25 particles with the logarithmic repulsion −ln r in a periodic 2D cell

25 identical classical particles lie in a periodic cell of area 25, which is a 60° rhombus. They and their images interact by v(r) = −ln r, in a uniform neutralizing background. Enclose e₀, the least value of the energy per particle e.

Bounds, including the one on the difference from the infinite crystal, are rounded outwards (lower ones down, upper ones up). Gaps come from the printed bounds.

The edges are 5.373, 5.373, and the wave exp(2πik·x) with indices (n₁ n₂) has k² = q/21.651, where q = n₁² + n₂² − n₁n₂. Take Ewald's split v = s + w with s = ½E₁(πr²), and let a hat denote the Fourier transform. Then e = b + ½ Σ s(r) + ½ Σ m ŵ(k). The first sum is over a particle's partners and images, averaged over particles, and the second over k ≠ 0, with m = |Σ exp(2πik·x)|²/625. The constant is b = [−ŝ(0) − w(0)]/2 = −0.6804863877. Both sums are nonnegative, so e₀ ≥ −0.6805.

A Bravais lattice fits if its reciprocal basis has integer indices with determinant ±25. The best found are:
basis | q | first three r (partners) | ½ Σ s | ½ Σ m ŵ | e, at most
(5 0) (0 5) | 25, 25 | 1.075 (6), 1.861 (6), 2.149 (6) | 0.0089343196 | 0.0109933539 | −0.660558714
(1 5) (5 0) | 21, 25 | 0.985 (2), 1.075 (2), 1.197 (2) | 0.01017 | 0.01270 | −0.65761
(3 5) (5 0) | 19, 25 | 0.937 (2), 1.075 (2), 1.342 (2) | 0.012204 | 0.015543 | −0.65273
(1 4) (7 3) | 13, 37 | 0.775 (2), 1.307 (2), 1.409 (2) | 0.0292 | 0.0408 | −0.6104
None of 304 numerical descents beats the first.

Following Delsarte and Yudin, move a function g(x) = Σ g_k cos(2πk·x)/25 from the first sum to the second. Both stay nonnegative if g lies below s summed over images and g_k ≥ −ŵ(k), and the bound rises by [g₀ − g(0)]/2. Linear programs find g, and Taylor bounds on boxes prove the inequality. Gaps are relative to the 0.0199 between b and the upper bound. Unused waves have g_k = 0, so their ½ Σ m ŵ is dropped, which is listed for the best trial on the same scale. The relaxed (dual) optimum can give an unused wave an impossible m ≤ −0.002, and the first with k² < 5.5 is named.
q up to | waves | lower bound | gap | dropped | violated | seconds
7 | 30 | −0.6773 | 84% | 55% | m(3 3) = −0.40 | 0.2
13 | 54 | −0.6728 | 62% | 55% | m(4 4) = −0.36 | 0.2
21 | 84 | −0.6718 | 56% | 55% | m(6 5) = −0.034 | 0.3
48 | 168 | −0.66056139 | 0.013% | under 0.1% | – | 0.5 (second of two passes)
67 | 252 | −0.66056138 | 0.013% | under 0.1% | – | 0.4
109 | 396 | −0.660558740 | 0.00013% | under 0.1% | – | 0.4 (second of two passes)
So −0.660558740 ≤ e₀ ≤ −0.660558714. The smallest gaps also reflect the solver's tolerance, which tightens from row to row.

Some waves of the best certificate, with m averaged over those related by symmetry (uncertified; 0 means zero within the solvers' tolerance):
indices | number | q | k | ŵ | ŵ + g_k | m, relaxed | m, trial
(1 1) | 6 | 1 | 0.215 | 2.98 | 2.97 | 0 | 0
(2 1) | 6 | 3 | 0.372 | 0.743 | 0.729 | 0 | 0
(2 2) | 6 | 4 | 0.430 | 0.482 | 0.467 | 0 | 0
(3 2) | 12 | 7 | 0.569 | 0.178 | 0.159 | 0 | 0
(3 3) | 6 | 9 | 0.645 | 0.104 | 0.0846 | 0 | 0
(4 2) | 6 | 12 | 0.744 | 0.0503 | 0.0315 | 0 | 0
(4 3) | 12 | 13 | 0.775 | 0.0402 | 0.0232 | 0 | 0
(4 4) | 6 | 16 | 0.860 | 0.0211 | 0.00788 | 0 | 0
(5 3) | 12 | 19 | 0.937 | 0.0115 | 0.00063 | 0 | 0
(5 4) | 12 | 21 | 0.985 | 0.00779 | 1.7×10⁻⁶ | 0 | 0
(5 5) | 6 | 25 | 1.075 | 0.00366 | 0 | 1 | 1
(6 3) | 6 | 27 | 1.117 | 0.00254 | 3.0×10⁻⁶ | 0 | 0
(6 4) | 12 | 28 | 1.137 | 0.00212 | 4.2×10⁻⁶ | 0 | 0
(6 5) | 12 | 31 | 1.197 | 0.00124 | 2.2×10⁻⁶ | 0 | 0
(6 6) | 6 | 36 | 1.289 | 0.000516 | 0.00059 | 0 | 0
(7 4) | 12 | 37 | 1.307 | 0.000434 | 0.0014 | 0 | 0

The infinite triangular crystal has e = −0.660558714. The trial matches that, and nothing in this cell is more than 2.6×10⁻⁸ lower.